Choosing among the T1 and T2′ conditions

Example 1: nitroxyl, in 6-31G

Nitroxyl (HNO, SMILES N=O). Its nuclei are fixed at these points, in Å:
N 0.157 0.557 0
O −0.044 −0.627 0
H −0.743 1.12 0
We keep 12 electrons in 18 localized RHF/6-31G orbitals, and freeze 4 core electrons. Filled in Hartree–Fock: 1 = sp(N), 2 = σ(N–O), 3 = πz(N–O), 4 = σ(N–H), 5 = sp(O), 6 = p(O). Empty: 7 = σ*(N–O), 8 = πz*(N–O), 9 = σ*(N–H). Outer (empty, and beyond the valence shells): 10–13 = s, px, py, pz on N; 14–17 = s, px, py, pz on O; 18 = s on H.

H is the Hamiltonian in these orbitals, defined by its integrals rounded to doubles, and E₀ is its lowest singlet energy, in this finite basis and not the continuum. Energies are in millihartree, measured from the Hartree–Fock energy, rounded to −129.71250 hartree. Hartree–Fock means the solution that our iterations reach, which need not be the lowest. Bounds are proved, rounding errors included, and other numbers are only computed. The bounds are rounded outwards, and the windows between them come from the printed numbers. A solve can stop short of its optimum, usually by under 0.1 millihartree, so two solves of the same program can differ slightly.

A lower bound L comes from a semidefinite program that writes H − L as a sum of squares, plus terms that vanish at this electron number and spin. The P, Q and G conditions supply the squares O†O in which O is a sum of terms a_p a_q (P), of terms a†_p a†_q (Q), or of terms a†_p a_q and a constant (G). The T2′ condition supplies (C + u)†(C + u) + (C + v)(C + v)†, whose three-body parts cancel. Here C is a sum of cubic terms a†_p a_q a_r, and u and v are sums of single annihilators. The T1 condition supplies C†C + CC† with C a sum of terms a_p a_q a_r. For a singlet, T1 and T2′ each split by the spin of C, into a doublet and a quartet part. The quartet part of T2′ has no u or v, so it is plain T2. The dual program minimizes the energy over one- and two-electron density matrices that give the vanishing terms a zero mean and no allowed square a negative one. No real state need have these relaxed density matrices. A square's mean is a quadratic form in its coefficients, so each condition says that this form's matrix has no negative eigenvalue. To write it, we normal-order the terms with respect to Hartree–Fock, and count distinct products of spin-orbital operators as orthonormal.

An upper bound comes from a trial state, for which we try two or more choices of orbitals and starting point, suggested by a rough solve with the whole T2′ doublet, and keep the most promising. Apart from the bound, we compute the state's second-order perturbation correction, from a random sample of its terms if there are too many to sum.

A selected-CI trial state of about 1 million determinants in localized orbitals gives E₀ ≤ −257.1, and second-order perturbation theory would lower its energy by 0.16. P, Q and G give E₀ ≥ −317.4, so the window between the bounds is 60.3 wide.

P, Q, G and the whole T2′ doublet give E₀ ≥ −259.3, a window of 2.2. All of T1 and the T2 quartet add less than 0.1 to that.

In full, the cubic conditions have 1938 rows (T1 doublet), 816 rows (T1 quartet), 5832 rows (T2′ doublet) and 2754 rows (T2 quartet), one for each independent cubic term. We now start again without them, and add only some at a time, chosen by where their three orbital indices lie. Each round tries several additions, and keeps the one that gains most per new row. We stop after nine rounds, or sooner if we have fewer than four additions to try, or if what is left to gain is under 3% of the rise from our first bound to the whole T2′ doublet's. The sets of orbitals are these.
set | what it holds | orbitals
occupied | the filled orbitals | 1–6
valence | the valence orbitals | 1–9
N | the orbitals that involve N | 1–4, 7–13
correlated | the orbitals whose occupation changes most in the trial state | 3, 8

Before trying a change, we find the lowest and the fifth-lowest eigenvalue of the enlarged matrix at the present relaxed density matrices, in thousandths. A negative eigenvalue is a violation, and any above −0.05 is shown as 0.

For each cubic condition we consider all its rows, those with a repeated index, and those with at least one, two or three indices in each set. A round's candidates are the ones that would add at least 20 rows and at least 25% to our cubic rows, with only one of each size for each condition. If there are more than nine, we make a quick estimate of the lowest eigenvalue with each, and try the six with the lowest ratio of that to √(new rows), and three others at random.

Round 1. We try 9 of the 50 candidates.
addition | new rows | lowest eigenvalue | fifth
(a) T1 doublet, at least one index in the occupied set | 1366 | −8.7 | −6.7
(b) T1 quartet, at least two indices in the occupied set | 200 | −6.9 | −2.2
(c) T1 quartet, all three indices in the valence set | 84 | −5.8 | −1.7
(d) T2′ doublet, at least two indices in the occupied set | 1512 | −17.2 | −9.4
(e) T2′ doublet, at least one index in the occupied set | 4104 | −26.3 | −18.3
(f) T2′ doublet, all three indices in the valence set | 729 | −15.5 | −12.1
(g) T2′ doublet, all three indices in the N set | 1331 | −15.9 | −10.5
(h) T2′ doublet, at least one index in the correlated set | 1736 | −21.1 | −11.1
(i) T2 quartet, at least one index in the occupied set | 1962 | −8.6 | −7.1
Gains (here and below, from the unrounded bounds), largest first: (e) 55.0, (d) 26.2, (h) 19.0, (i) 18.9, (g) 14.7, (f) 11.9, (a) 11.4, (b) 1.6, (c) 0.81.
We add (d), which gives E₀ ≥ −291.2, a window of 34.1.

Round 2, with 1512 rows of T2′ doublet. We try 9 of the 33 candidates.
addition | new rows | lowest eigenvalue | fifth
(a) T1 doublet, at least one index in the valence set | 1698 | −4.1 | −2.8
(b) T1 doublet, all three indices in the N set | 440 | −1.9 | −0.9
(c) T1 quartet, at least one index in the N set | 781 | −2.7 | −1.9
(d) T2′ doublet, at least one index in the occupied set | 2592 | −10.5 | −6.5
(e) T2′ doublet, at least two indices in the valence set | 1404 | −9.7 | −6.0
(f) T2′ doublet, at least one index in the valence set | 3591 | −13.3 | −8.3
(g) T2′ doublet, all three indices in the N set | 931 | −8.6 | −4.9
(h) T2′ doublet, at least one index in the correlated set | 1174 | −11.0 | −5.3
(i) T2′ doublet, a repeated index | 624 | −5.6 | −3.0
Gains, largest first: (f) 31.8, (d) 28.7, (e) 21.4, (h) 15.7, (g) 14.9, (i) 9.5, (a) 5.4, (c) 1.4, (b) 0.61.
We add (g), which gives E₀ ≥ −276.3, a window of 19.2.

Round 3, with 2443 rows of T2′ doublet. We try 9 of the 24 candidates.
addition | new rows | lowest eigenvalue | fifth
(a) T1 doublet, at least two indices in the valence set | 969 | −1.7 | −1.3
(b) T1 quartet, at least one index in the valence set | 732 | −1.3 | −0.8
(c) T2′ doublet, at least one index in the occupied set | 2004 | −4.9 | −3.2
(d) T2′ doublet, at least two indices in the valence set | 873 | −3.7 | −2.2
(e) T2′ doublet, at least one index in the valence set | 2724 | −5.9 | −3.9
(f) T2′ doublet, at least one index in the N set | 3114 | −5.2 | −3.6
(g) T2′ doublet, at least one index in the correlated set | 783 | −4.6 | −2.1
(h) T2′ doublet, in full | 3389 | −6.0 | −4.0
(i) T2 quartet, at least two indices in the N set | 1837 | −0.6 | 0
Gains, largest first: (h) 17.0, (e) 16.9, (c) 15.9, (f) 15.5, (d) 10.3, (g) 8.3, (a) 0.91, (b) 0.52, (i) 0.02.
We add (d), which gives E₀ ≥ −266.0, a window of 8.9.

Round 4, with 3316 rows of T2′ doublet. We try 9 of the 18 candidates.
addition | new rows | lowest eigenvalue | fifth
(a) T1 doublet, at least two indices in the valence set | 969 | −0.6 | −0.1
(b) T1 doublet, at least one index in the valence set | 1698 | −0.9 | −0.4
(c) T1 doublet, in full | 1938 | −1.0 | −0.6
(d) T2′ doublet, at least one index in the occupied set | 1266 | −2.8 | −1.3
(e) T2′ doublet, at least one index in the valence set | 1851 | −2.9 | −1.4
(f) T2′ doublet, at least one index in the N set | 2241 | −1.8 | −1.0
(g) T2′ doublet, in full | 2516 | −3.2 | −1.4
(h) T2 quartet, at least one index in the occupied set | 1962 | −0.7 | 0
(i) T2 quartet, at least one index in the valence set | 2430 | −0.7 | −0.1
Gains, largest first: (g) 6.7, (e) 6.6, (d) 6.1, (f) 5.2, (c) 0.76, (b) 0.59, (i) 0.20, (h) 0.15, (a) 0.13.
We add (d), which gives E₀ ≥ −259.9, a window of 2.8.

Example 2: thionyl imide with its N–S bond stretched to 2.45 Å, in 6-31G

The definitions and methods carry over from above, with every symbol now referring to this example.

Thionyl imide (HNOS, SMILES N=S=O), with its N–S bond stretched from 1.52 to 2.45 Å. Its nuclei are fixed at these points, in Å:
N 0.857 −1.777 0
S −0.54 0.236 0
O 0.286 1.415 0
H 0.355 −2.652 0
We keep 18 electrons in 26 localized RHF/6-31G orbitals, and freeze 14 core electrons. Filled in Hartree–Fock: 1 = sp(N), 2 = σ(N–S), 3 = πz(N–S), 4 = pz(N) − pz(O), 5 = σ(N–H), 6 = s(S), 7 = σ(S–O), 8 = s(O), 9 = p(O). Empty: 10 = σ*(N–S), 11 = πz*(N–S–O), 12 = σ*(N–H), 13 = σ*(S–O). Outer (empty, and beyond the valence shells): 14–17 = s, px, py, pz on N; 18–21 = s, px, py, pz on S; 22–25 = s, px, py, pz on O; 26 = s on H.

Energies are in millihartree, measured from the Hartree–Fock energy, rounded to −526.91100 hartree.

A selected-CI trial state of about 1 million determinants in natural orbitals gives E₀ ≤ −491.5, and second-order perturbation theory would lower its energy by 8.5. P, Q and G give E₀ ≥ −600.2, so the window between the bounds is 108.7 wide.

P, Q, G and the whole T2′ doublet give E₀ ≥ −508.0, a window of 16.5. With all of T1 and the T2 quartet as well, E₀ ≥ −507.6, a window of 16.1.

In full, the cubic conditions have 5850 rows (T1 doublet), 2600 rows (T1 quartet), 17576 rows (T2′ doublet) and 8450 rows (T2 quartet), one for each independent cubic term. The sets of orbitals are these.
set | what it holds | orbitals
occupied | the filled orbitals | 1–9
π | the π bonds and antibonds | 3, 11
valence | the valence orbitals | 1–13
correlated | the orbitals whose occupation changes most in the trial state | 2–4, 9–11, 13

Round 1. We try 9 of the 51 candidates.
addition | new rows | lowest eigenvalue | fifth
(a) T1 doublet, all three indices in the correlated set | 112 | −10.6 | 0
(b) T1 doublet, at least one index in the correlated set | 3570 | −23.3 | −10.4
(c) T1 quartet, at least two indices in the π set | 24 | 0 | 0
(d) T1 quartet, at least two indices in the correlated set | 434 | −3.7 | −2.1
(e) T2′ doublet, at least two indices in the occupied set | 4860 | −49.4 | −17.4
(f) T2′ doublet, all three indices in the valence set | 2197 | −49.0 | −29.3
(g) T2′ doublet, all three indices in the correlated set | 343 | −34.6 | −15.4
(h) T2′ doublet, at least two indices in the correlated set | 3136 | −52.9 | −32.3
(i) T2 quartet, all three indices in the correlated set | 147 | −10.7 | −1.4
Gains (here and below, from the unrounded bounds), largest first: (e) 31.2, (f) 15.5, (h) 13.7, (b) 9.7, (g) 0.97, (d) 0.48, (i) 0.16, (a) 0.03, (c) 0.00.
We add (f), which gives E₀ ≥ −584.7, a window of 93.2.

Round 2, with 2197 rows of T2′ doublet. We try 9 of the 36 candidates.
addition | new rows | lowest eigenvalue | fifth
(a) T1 doublet, at least one index in the π set | 1250 | −4.7 | −1.3
(b) T1 quartet, in full | 2600 | −3.8 | −2.8
(c) T2′ doublet, at least one index in the occupied set | 10530 | −21.6 | −17.5
(d) T2′ doublet, at least one index in the π set | 2886 | −12.7 | −7.7
(e) T2′ doublet, at least two indices in the valence set | 6591 | −17.6 | −13.8
(f) T2′ doublet, at least one index in the valence set | 13182 | −24.2 | −19.8
(g) T2′ doublet, at least two indices in the correlated set | 1911 | −10.2 | −8.1
(h) T2′ doublet, at least one index in the correlated set | 8736 | −20.8 | −16.4
(i) T2 quartet, at least one index in the π set | 1826 | −2.1 | −1.1
Gains, largest first: (f) 76.0, (c) 67.7, (e) 59.3, (h) 55.2, (d) 16.4, (g) 14.9, (b) 2.3, (i) 0.28, (a) 0.21.
We add (e), which gives E₀ ≥ −525.4, a window of 33.9.

Round 3, with 8788 rows of T2′ doublet. We try 9 of the 17 candidates.
addition | new rows | lowest eigenvalue | fifth
(a) T1 doublet, at least one index in the valence set | 5122 | −2.9 | −2.2
(b) T1 doublet, at least one index in the correlated set | 3570 | −2.6 | −2.1
(c) T1 quartet, at least one index in the valence set | 2314 | −1.2 | −0.6
(d) T2′ doublet, at least one index in the occupied set | 4563 | −4.5 | −3.3
(e) T2′ doublet, at least one index in the valence set | 6591 | −5.0 | −3.9
(f) T2′ doublet, at least one index in the correlated set | 3549 | −4.1 | −3.2
(g) T2′ doublet, in full | 8788 | −5.3 | −4.1
(h) T2 quartet, at least one index in the correlated set | 5201 | −1.2 | −0.1
(i) T2 quartet, in full | 8450 | −1.2 | −0.4
Gains, largest first: (g) 17.3, (e) 16.7, (d) 13.7, (f) 11.3, (a) 2.4, (b) 1.2, (c) 0.17, (i) 0.03, (h) 0.02.
We add (f), which gives E₀ ≥ −514.1, a window of 22.6.

Round 4, with 12337 rows of T2′ doublet. We try 9 of the 10 candidates.
addition | new rows | lowest eigenvalue | fifth
(a) T1 doublet, at least one index in the occupied set | 4218 | −0.6 | −0.4
(b) T1 doublet, at least one index in the valence set | 5122 | −1.6 | −1.1
(c) T1 doublet, at least one index in the correlated set | 3570 | −1.2 | −0.9
(d) T1 doublet, in full | 5850 | −1.6 | −1.1
(e) T2′ doublet, in full | 5239 | −2.0 | −1.1
(f) T2 quartet, at least one index in the occupied set | 6138 | −0.2 | 0
(g) T2 quartet, at least two indices in the valence set | 4225 | 0 | 0
(h) T2 quartet, at least one index in the valence set | 7436 | −0.2 | 0
(i) T2 quartet, in full | 8450 | −0.2 | 0
Gains, largest first: (e) 6.1, (d) 1.1, (b) 0.87, (c) 0.31, (f) 0.01, (g) 0.01, (a) 0.00, (h) 0.00, (i) 0.00.
We add (e), which gives E₀ ≥ −508.0, a window of 16.5.

Example 3: nitrous oxide, in 6-31G

The definitions and methods carry over from above, with every symbol now referring to this example.

Nitrous oxide (N₂O, SMILES [N-]=[N+]=O, with its heavy atoms numbered from the left). Its nuclei are fixed at these points, in Å:
N1 0 0 1.172
N2 0 0 0.067
O 0 0 −1.084
We keep 16 electrons in 24 localized RHF/6-31G orbitals, and freeze 6 core electrons. Filled in Hartree–Fock: 1 = sp(N1), 2 = σ(N1–N2), 3 = πx(N1–N2), 4 = πy(N1–N2), 5 = σ(N2–O), 6 = s(O), 7 = px(O), 8 = py(O). Empty: 9 = σ*(N1–N2), 10 = πx*(N1–N2–O), 11 = πy*(N1–N2–O), 12 = σ*(N2–O). Outer (empty, and beyond the valence shells): 13–16 = s, px, py, pz on N1; 17–20 = s, px, py, pz on N2; 21–24 = s, px, py, pz on O.

Energies are in millihartree, measured from the Hartree–Fock energy, rounded to −183.55147 hartree.

A selected-CI trial state of about 2 million determinants in localized orbitals gives E₀ ≤ −377.2, and second-order perturbation theory would lower its energy by 1.2. P and G alone give E₀ ≥ −504.4, so the window between the bounds is 127.2 wide.

P, Q, G and the whole T2′ doublet give E₀ ≥ −382.2, a window of 5.0. All of T1 and the T2 quartet add less than 0.1 to that.

In full, the cubic conditions have 4600 rows (T1 doublet), 2024 rows (T1 quartet), 13824 rows (T2′ doublet) and 6624 rows (T2 quartet), one for each independent cubic term. The sets of orbitals are these.
set | what it holds | orbitals
occupied | the filled orbitals | 1–8
valence | the valence orbitals | 1–12
π | the π bonds and antibonds | 3, 4, 10, 11

We also try Q in every round until we add it.

Round 1. We try Q and 9 of the 42 candidates.
addition | new rows | lowest eigenvalue | fifth
(a) Q, in full | 576 | −102.3 | −15.2
(b) T1 doublet, all three indices in the valence set | 572 | −96.2 | −40.6
(c) T1 doublet, at least two indices in the valence set | 2300 | −98.5 | −97.4
(d) T1 doublet, at least one index in the π set | 1940 | −51.2 | −21.4
(e) T1 doublet, a repeated index | 552 | −91.9 | −90.9
(f) T1 quartet, at least two indices in the valence set | 1012 | −21.1 | −20.0
(g) T2′ doublet, all three indices in the valence set | 1728 | −126.0 | −101.6
(h) T2′ doublet, all three indices in the π set | 64 | −19.6 | −13.4
(i) T2′ doublet, a repeated index | 1680 | −114.0 | −94.1
(j) T2 quartet, a repeated index | 552 | −10.3 | −1.0
Gains (here and below, from the unrounded bounds), largest first: (c) 47.1, (g) 45.0, (a) 33.3, (i) 28.4, (b) 22.5, (d) 18.1, (e) 14.3, (f) 13.6, (h) 1.5, (j) 0.84.
We add (a), which gives E₀ ≥ −471.1, a window of 93.9.

Round 2, with 576 rows of Q. We try 9 of the 42 candidates.
addition | new rows | lowest eigenvalue | fifth
(a) T1 doublet, all three indices in the valence set | 572 | −8.1 | −5.3
(b) T2′ doublet, at least two indices in the occupied set | 3584 | −27.4 | −15.8
(c) T2′ doublet, all three indices in the valence set | 1728 | −24.8 | −17.6
(d) T2′ doublet, at least two indices in the valence set | 6912 | −31.6 | −25.0
(e) T2′ doublet, at least two indices in the π set | 1024 | −12.7 | −8.3
(f) T2′ doublet, at least one index in the π set | 5824 | −28.3 | −20.2
(g) T2 quartet, all three indices in the occupied set | 224 | −2.9 | −1.0
(h) T2 quartet, at least one index in the occupied set | 4704 | −11.7 | −9.7
(i) T2 quartet, at least one index in the π set | 2824 | −11.1 | −8.3
Gains, largest first: (d) 72.9, (b) 43.2, (f) 37.4, (h) 26.7, (c) 22.2, (i) 10.0, (a) 3.2, (e) 2.9, (g) 0.20.
We add (c), which gives E₀ ≥ −448.9, a window of 71.7.

Round 3, with 576 rows of Q and 1728 rows of T2′ doublet. We try 9 of the 31 candidates.
addition | new rows | lowest eigenvalue | fifth
(a) T1 doublet, at least two indices in the occupied set | 1192 | −1.0 | −0.5
(b) T1 doublet, at least one index in the valence set | 4028 | −3.9 | −3.0
(c) T1 quartet, at least one index in the occupied set | 1464 | −2.7 | −1.8
(d) T2′ doublet, at least two indices in the occupied set | 2304 | −8.1 | −5.1
(e) T2′ doublet, at least one index in the occupied set | 8064 | −15.9 | −11.2
(f) T2′ doublet, at least two indices in the valence set | 5184 | −11.3 | −9.1
(g) T2′ doublet, at least one index in the valence set | 10368 | −16.5 | −13.3
(h) T2′ doublet, at least one index in the π set | 4608 | −10.3 | −9.0
(i) T2′ doublet, in full | 12096 | −16.6 | −13.5
Gains, largest first: (i) 66.7, (g) 66.4, (e) 63.1, (f) 50.7, (h) 32.9, (d) 29.6, (b) 10.3, (c) 2.3, (a) 0.12.
We add (d), which gives E₀ ≥ −419.3, a window of 42.1.

Round 4, with 576 rows of Q and 4032 rows of T2′ doublet. We try 9 of the 21 candidates.
addition | new rows | lowest eigenvalue | fifth
(a) T1 doublet, at least one index in the π set | 1940 | −1.0 | −0.9
(b) T1 quartet, at least two indices in the valence set | 1012 | −1.6 | −1.1
(c) T2′ doublet, at least one index in the occupied set | 5760 | −6.9 | −4.7
(d) T2′ doublet, at least two indices in the valence set | 2880 | −4.1 | −3.2
(e) T2′ doublet, at least one index in the valence set | 8064 | −8.2 | −5.6
(f) T2′ doublet, at least one index in the π set | 3600 | −5.9 | −4.3
(g) T2′ doublet, in full | 9792 | −8.3 | −5.8
(h) T2 quartet, at least two indices in the occupied set | 1696 | −1.3 | −0.3
(i) T2 quartet, at least one index in the π set | 2824 | −1.0 | −0.7
Gains, largest first: (g) 37.1, (e) 36.9, (c) 33.5, (f) 22.5, (d) 21.1, (b) 1.1, (h) 0.47, (a) 0.38, (i) 0.34.
We add (d), which gives E₀ ≥ −398.2, a window of 21.0.

Round 5, with 576 rows of Q and 6912 rows of T2′ doublet. We try 9 of the 16 candidates.
addition | new rows | lowest eigenvalue | fifth
(a) T1 doublet, at least two indices in the valence set | 2300 | −0.7 | −0.6
(b) T1 doublet, at least one index in the valence set | 4028 | −1.3 | −1.1
(c) T1 quartet, at least one index in the valence set | 1804 | −1.0 | −0.5
(d) T1 quartet, in full | 2024 | −1.0 | −0.5
(e) T2′ doublet, at least one index in the occupied set | 3456 | −3.7 | −2.0
(f) T2′ doublet, at least one index in the valence set | 5184 | −3.9 | −2.1
(g) T2′ doublet, at least one index in the π set | 1728 | −2.5 | −1.5
(h) T2′ doublet, in full | 6912 | −4.0 | −2.2
(i) T2 quartet, in full | 6624 | −0.6 | −0.2
Gains, largest first: (h) 16.0, (f) 15.7, (e) 14.1, (g) 7.6, (b) 1.4, (a) 0.36, (c) 0.26, (d) 0.25, (i) 0.21.
We add (g), which gives E₀ ≥ −390.5, a window of 13.3.

Round 6, with 576 rows of Q and 8640 rows of T2′ doublet. We try 9 of the 12 candidates.
addition | new rows | lowest eigenvalue | fifth
(a) T1 doublet, at least two indices in the valence set | 2300 | −0.3 | −0.2
(b) T1 doublet, at least one index in the valence set | 4028 | −0.9 | −0.7
(c) T1 doublet, in full | 4600 | −1.1 | −0.7
(d) T2′ doublet, at least one index in the occupied set | 2592 | −2.2 | −1.1
(e) T2′ doublet, at least one index in the valence set | 3456 | −2.3 | −1.3
(f) T2′ doublet, in full | 5184 | −2.6 | −1.4
(g) T2 quartet, at least one index in the occupied set | 4704 | −0.3 | 0
(h) T2 quartet, at least one index in the π set | 2824 | 0 | 0
(i) T2 quartet, in full | 6624 | −0.4 | −0.1
Gains, largest first: (f) 8.4, (e) 8.1, (d) 7.5, (c) 0.86, (b) 0.68, (a) 0.00, (g) 0.00, (h) 0.00, (i) 0.00.
We add (d), which gives E₀ ≥ −383.0, a window of 5.8.

Example 4: the hydroperoxide ion, in 6-31G

The definitions and methods carry over from above, with every symbol now referring to this example.

The hydroperoxide ion (HO₂⁻, SMILES O[O-], with its heavy atoms numbered from the left). Its nuclei are fixed at these points, in Å:
O1 0.119 0.667 0
O2 −0.018 −0.783 0
H −0.807 0.93 0
We keep 14 electrons in 18 localized RHF/6-31G orbitals, and freeze 4 core electrons. Filled in Hartree–Fock: 1 = sp(O1), 2 = pz(O1), 3 = σ(O1–O2), 4 = σ(O1–H), 5 = s(O2), 6 = p(O2), 7 = pz(O2). Empty: 8 = σ*(O1–O2), 9 = σ*(O1–H). Outer (empty, and beyond the valence shells): 10–13 = s, px, py, pz on O1; 14–17 = s, px, py, pz on O2; 18 = s on H.

Energies are in millihartree, measured from the Hartree–Fock energy, rounded to −150.09137 hartree.

A selected-CI trial state of about 2 million determinants in localized orbitals gives E₀ ≤ −255.8, and second-order perturbation theory would lower its energy by 0.06. P, Q and G give E₀ ≥ −305.0, so the window between the bounds is 49.2 wide.

P, Q, G and the whole T2′ doublet give E₀ ≥ −257.3, a window of 1.5. All of T1 and the T2 quartet add less than 0.1 to that.

In full, the cubic conditions have 1938 rows (T1 doublet), 816 rows (T1 quartet), 5832 rows (T2′ doublet) and 2754 rows (T2 quartet), one for each independent cubic term. The sets of orbitals are these.
set | what it holds | orbitals
occupied | the filled orbitals | 1–7
valence | the valence orbitals | 1–9
empty | the empty orbitals | 8–18
correlated | the orbitals whose occupation changes most in the trial state | 3, 4, 8, 9

Round 1. We try 9 of the 54 candidates.
addition | new rows | lowest eigenvalue | fifth
(a) T1 quartet, all three indices in the empty set | 165 | 0 | 0
(b) T2′ doublet, at least two indices in the occupied set | 1960 | −17.3 | −7.1
(c) T2′ doublet, all three indices in the valence set | 729 | −12.2 | −6.7
(d) T2′ doublet, at least two indices in the valence set | 2916 | −23.5 | −12.2
(e) T2′ doublet, at least one index in the valence set | 5103 | −25.3 | −15.1
(f) T2′ doublet, at least one index in the empty set | 5489 | −24.9 | −13.6
(g) T2′ doublet, at least one index in the correlated set | 3088 | −22.6 | −12.3
(h) T2′ doublet, a repeated index | 936 | −7.9 | −4.6
(i) T2 quartet, all three indices in the empty set | 605 | −0.5 | −0.2
Gains (here and below, from the unrounded bounds), largest first: (e) 47.5, (f) 46.1, (d) 37.2, (g) 26.3, (b) 25.4, (h) 5.8, (c) 2.7, (i) 0.07, (a) 0.00.
We add (b), which gives E₀ ≥ −279.6, a window of 23.8.

Round 2, with 1960 rows of T2′ doublet. We try 9 of the 29 candidates.
addition | new rows | lowest eigenvalue | fifth
(a) T1 doublet, at least two indices in the empty set | 1287 | −1.7 | −0.4
(b) T2′ doublet, at least one index in the occupied set | 2541 | −7.6 | −4.3
(c) T2′ doublet, at least two indices in the valence set | 956 | −6.0 | −3.2
(d) T2′ doublet, at least one index in the valence set | 3143 | −9.0 | −5.0
(e) T2′ doublet, in full | 3872 | −9.1 | −5.2
(f) T2′ doublet, at least one index in the correlated set | 1928 | −7.7 | −4.2
(g) T2′ doublet, a repeated index | 572 | −4.3 | −2.2
(h) T2 quartet, at least one index in the valence set | 2430 | −2.7 | −1.8
(i) T2 quartet, all three indices in the empty set | 605 | −0.1 | 0
Gains, largest first: (e) 22.3, (d) 22.1, (b) 20.6, (f) 17.2, (c) 11.8, (g) 7.4, (h) 4.3, (a) 0.29, (i) 0.00.
We add (g), which gives E₀ ≥ −272.2, a window of 16.4.

Round 3, with 2532 rows of T2′ doublet. We try 9 of the 26 candidates.
addition | new rows | lowest eigenvalue | fifth
(a) T1 doublet, at least one index in the valence set | 1698 | −1.5 | −1.1
(b) T1 doublet, at least one index in the empty set | 1826 | −1.5 | −1.1
(c) T2′ doublet, at least one index in the occupied set | 2310 | −4.2 | −2.6
(d) T2′ doublet, at least two indices in the valence set | 852 | −3.2 | −1.9
(e) T2′ doublet, at least one index in the valence set | 2796 | −4.9 | −3.2
(f) T2′ doublet, all three indices in the empty set | 990 | −1.3 | −0.9
(g) T2′ doublet, in full | 3300 | −5.0 | −3.2
(h) T2′ doublet, at least one index in the correlated set | 1716 | −3.9 | −2.5
(i) T2 quartet, at least one index in the correlated set | 1480 | −1.2 | −0.3
Gains, largest first: (g) 14.9, (e) 14.8, (c) 14.3, (h) 11.9, (d) 10.1, (f) 3.1, (a) 1.9, (b) 1.9, (i) 0.45.
We add (d), which gives E₀ ≥ −262.1, a window of 6.3.

Round 4, with 3384 rows of T2′ doublet. We try 9 of the 20 candidates.
addition | new rows | lowest eigenvalue | fifth
(a) T1 doublet, at least one index in the empty set | 1826 | −0.5 | −0.4
(b) T1 doublet, at least one index in the correlated set | 1028 | 0 | 0
(c) T2′ doublet, at least one index in the occupied set | 1512 | −1.5 | −1.0
(d) T2′ doublet, at least one index in the valence set | 1944 | −1.6 | −1.0
(e) T2′ doublet, all three indices in the empty set | 936 | −0.6 | −0.4
(f) T2′ doublet, in full | 2448 | −1.8 | −1.1
(g) T2′ doublet, at least one index in the correlated set | 864 | −0.6 | −0.5
(h) T2 quartet, at least one index in the empty set | 2607 | −0.4 | −0.1
(i) T2 quartet, at least one index in the correlated set | 1480 | 0 | 0
Gains, largest first: (d) 4.8, (f) 4.8, (c) 4.4, (g) 1.8, (e) 1.3, (a) 0.43, (h) 0.11, (b) 0.00, (i) 0.00.
We add (c), which gives E₀ ≥ −257.7, a window of 1.9.